(s + p)⊗t₁ᵤ pseudo-Jahn–Teller model with anharmonicity: lowest level of a sector

A level |s⟩ (σz = −1) and three degenerate levels |i⟩ (σz = +1) are mixed by three degenerate vibrations aᵢ. Their number of quanta, N = Σaᵢ†aᵢ, has no cut-off, and in units of one quantum
H = N + 0.1σz + 0.05N(N − 1) + Σᵢ(|s⟩⟨i| + |i⟩⟨s|)(aᵢ + aᵢ†).
Enclose the lowest energy E among the states that H connects to |s⟩ with no quanta.

Bounds are rounded outwards (lower ones down, upper ones up). Gaps, misses and percentage errors come from the printed numbers.

Rotations and reflections leave one state for each N: (Σaᵢ†²)ʲ on the starting state for N = 2j, and Σaᵢ†|i⟩⟨s| on that for N = 2j+1. Raising an |s⟩ state gives Σaᵢaᵢ† = N + 3 as the squared norm, and lowering it gives N. In this chain d(n) = ⟨n|H|n⟩ and β(n) = ⟨n−1|H|n⟩², counting sites from 0.
d(2j) = 2j − 0.1 + 0.05(2j)(2j−1) = 0.2j² + 1.9j − 0.1, β(2j) = 2j.
d(2j+1) = (2j+1) + 0.1 + 0.05(2j+1)(2j) = 0.2j² + 2.1j + 1.1, β(2j+1) = 2j+3.
Thus d = −0.1, 1.1, 2, 3.4, 4.5, 6.1, 7.4, 9.2, … and β = 0, 3, 2, 5, 4, 7, 6, 9, ….

For any weight q > 0, a link can lower the energy by at most qψ(n)² + (β/q)ψ(n−1)², by a completed square. So H ≥ diag R, with R(n) = d(n) − q(n) − β(n+1)/q(n+1) and q(0) = 0. The weights q(2j) = 2j and q(2j+1) = 0.625(2j+3) give
R(2j) = 0.2j² + 1.9j − 0.1 − 2j − 1.6 = 0.2j² − 0.1j − 1.7,
R(2j+1) = 0.2j² + 2.1j + 1.1 − 0.625(2j+3) − 1 = 0.2j² + 0.85j − 1.775.
So R = −1.7, −1.775, −1.6, −0.725, −1.1, … and E ≥ R(1) = −1.775.

Now keep sites 0 to 6 exact. For the tail, q(2j) = 0.8(2j) and q(2j+1) = 0.8(2j+3) give
R(2j) = 0.2j² + 1.9j − 0.1 − 0.8(2j) − 1.25 = 0.2j² + 0.3j − 1.35,
R(2j+1) = 0.2j² + 2.1j + 1.1 − 0.8(2j+3) − 1.25 = 0.2j² + 0.5j − 2.55.
Beyond site 6, R(n) ≥ R(7) = 0.75 ≥ x = −1.648, so there the pivots of H − x, eliminated inwards by p(n) = d(n) − x − β(n+1)/p(n+1), are at least q(n). From q(7) = 7.2, rounding down:
p(6): 9.048 − 9/7.2 → 7.798
p(5): 7.748 − 6/7.798 → 6.978
p(4): 6.148 − 7/6.978 → 5.144
p(3): 5.048 − 4/5.144 → 4.27
p(2): 3.648 − 5/4.27 → 2.477
p(1): 2.748 − 2/2.477 → 1.94
p(0): 1.548 − 3/1.94 → 0.001
All are positive, so E ≥ −1.648. The state ψ = (20, −18, 10, −5, 2, −1) has Σψ² = 854 and Σdψ² = −40 + 356.4 + 200 + 85 + 18 + 6.1 = 625.5, and the links subtract 2(360√3 + 180√2 + 50√5 + 10√4 + 2√7) ≥ 2030.38, so ⟨H⟩ ≤ (625.5 − 2030.38)/854 ≤ −1.645.

The coupling lowers the level by S = d(0) − E ≈ 1.55. Each row is a separate certificate, whose pivots keep more digits than the worked ones.
last site kept | lower (pivots) | upper (chain cut there) | gap/S | time
1 | −1.86 | −1.33 | 0.34 | 3 ms
2 | −1.85 (tail) | −1.54 | 0.20 | 3 ms
4 | −1.6484 | −1.6429 | 0.0035 | 3 ms
5 | −1.64740 | −1.64652 | 5.7e-4 | 4 ms
7 | −1.6469921 | −1.6469850 | 4.6e-6 | 4 ms
9 | −1.646988693 | −1.646988667 | 1.7e-8 | 4 ms
(tail): set by the least R further out.

The bound −1.775 misses by 8.3% of S, of which 75% is ⟨R⟩ − R(1) and 25% the dropped squares. Uncertified, ⟨N⟩ ≈ 0.740 and ⟨σz⟩ ≈ −0.187.

Second-order perturbation theory about site 0 gives −0.1 − 3/1.2 ≈ −2.600, which is too low by 61% of S. Fourth order adds (3/1.2²)(3/1.2 − 2/2.1) ≈ 3.224, and the sum, 0.624, is too high by 147% of S.

With the couplings scaled by λ, new round weights, and the miss and S taken from each row's upper bound:
λ | bound from the least R | E | its miss/S
0.25 | −0.350 | [−0.246, −0.245] | 72%
0.5 | −0.6500 | [−0.6050, −0.6049] | 8.9%
1.5 | −3.400 | [−2.981, −2.980] | 15%
2 | −5.100 | [−4.583, −4.582] | 12%
3 | −8.850 | [−8.532, −8.531] | 3.8%